Bounds on the charge gap of 1,4-dioxin in the Hubbard model

The molecule is C₄H₄O₂, with the SMILES C1=COC=CO1. Its six heavy atoms, numbered in that order, have one π orbital each, and the six bonds are 1–2–3–4–5–6 and 1–6. The Hamiltonian is H = −t Σ hᵢⱼ + Σ εᵢnᵢ + U Σ nᵢ↑nᵢ↓, where hᵢⱼ = Σσ (c†ᵢσ cⱼσ + h.c.) hops along a bond. Here t = 1 and U = 2, so energies are in units of t. The site energy εᵢ is −3 on oxygens 3 and 6, and 0 elsewhere.

E(N) is the lowest energy of this finite lattice model with N π electrons and any spin. We bound Δ = E(9) + E(7) − 2E(8), the model's ionization energy less its electron affinity.

Bounds are rounded outwards (lower ones down, upper ones up). Differences and percentages come from the printed numbers.

The Hückel levels are −3.7321, −3.4495, −1, −0.2679, 1 and 1.4495, so eight free electrons close a shell below a gap of 1.2679. Atom by atom, the frontier orbitals are (0.44, 0.44, −0.33, 0.44, 0.44, −0.33) at −0.2679 and (0.50, −0.50, 0, 0.50, −0.50, 0) at 1.

energy | N = 7 | N = 8 | N = 9 | second difference
free electrons | −16.6311 | −16.8990 | −15.8990 | 1.2679
least interaction energy | 2 | 4 | 6 | 0
best determinant found (upper bounds) | −12.100 | −11.103 | −9.040 | 1.066
numerical eigenvector (upper bounds) | −12.368 | −11.512 | −9.227 | 1.429

The numerical eigenvectors have spins 1/2, 0 and 1/2. To prove Δ > 0, lower bounds on E(7) and E(9) must add up to more than 2×(−11.512) = −23.024. For each N we minimize ⟨H⟩ over moments for which ⟨A†B⟩ is a positive semidefinite matrix and ⟨A†(Σnᵢ − N)⟩ = 0, averaging over the four permutations of the atoms that preserve H, and verify the dual solution in interval arithmetic. For N = 7 and 9 every multiplet has a member with total Sᶻ = ½, so that is fixed too. Operators that lead to an impossible sector are set to annihilate the state. Rung 0 draws A and B from 1, cᵢσ, nᵢ, nᵢ↑nᵢ↓, cᵢ↑cᵢ↓ and the spins Sᵢ, and each later rung adds a family, all together with adjoints, spin-rotated images and i ↔ j.

rung | added | most moments | seconds | E(7) ≥ | E(8) ≥ | E(9) ≥ | Δ ≥ | Δ ≤
0 | – | 72 | 0.3 | −13.879 | −12.899 | −9.899 | −0.754 | 4.203
1 | nᵢ↓cᵢ↑ on the 6 atoms | 100 | 0.4 | −12.571 | −11.616 | −9.429 | 1.024 | 1.637
2 | Sᶻᵢcⱼ↑ + S⁻ᵢcⱼ↓ on the 6 bonds | 188 | 0.7 | −12.432 | −11.536 | −9.264 | 1.328 | 1.477
3 | Sᶻᵢcₖ↑ + S⁻ᵢcₖ↓ on the 6 pairs i, k two bonds apart | 330 | 1.8 | −12.412 | −11.525 | −9.252 | 1.360 | 1.455
4 | c†ⱼ↓cᵢ↑cᵢ↓ on the 6 bonds | 486 | 3.2 | −12.402 | −11.520 | −9.241 | 1.381 | 1.445
5 | c†c and cc on all 15 pairs (the D, Q and G conditions) | 635 | 5.5 | −12.375 | −11.514 | −9.228 | 1.421 | 1.433

Rung 1 is the first to prove Δ > 0. By the last, eight electrons are favoured over both 7 and 9 for every chemical potential between −11.512 + 12.375 = 0.863 and −9.228 + 11.512 = 2.284. From rung 2 on, the interaction provably widens the free gap of 1.2679. Rung 2 shows that the determinants' 1.066 is too low. The last brackets on the three energies are 0.007, 0.002 and 0.001 wide, which makes that on Δ 0.012 wide, or 0.84% of the trial states' |Δ|.

Rung 5 gives these bounds when it is told less about the sector.

rung 5 with | E(7) ≥ | E(8) ≥ | E(9) ≥ | Δ ≥ | Δ ≤
no condition on Sᶻ | −12.387 | −11.514 | −9.236 | 1.401 | 1.433
only ⟨Σnᵢ⟩ = N | −12.388 | −11.514 | −9.236 | 1.400 | 1.433

These are some of the last rung's uncertified moments, with the symmetry-averaged trial states' in brackets.

moment | N = 7 | N = 8 | N = 9
⟨n₁⟩ | 0.897 (0.896) | 1.059 (1.059) | 1.305 (1.305)
⟨n₃⟩ | 1.707 (1.709) | 1.882 (1.882) | 1.891 (1.891)
Σ⟨nᵢ↑nᵢ↓⟩ | 1.948 (1.957) | 2.498 (2.499) | 3.246 (3.246)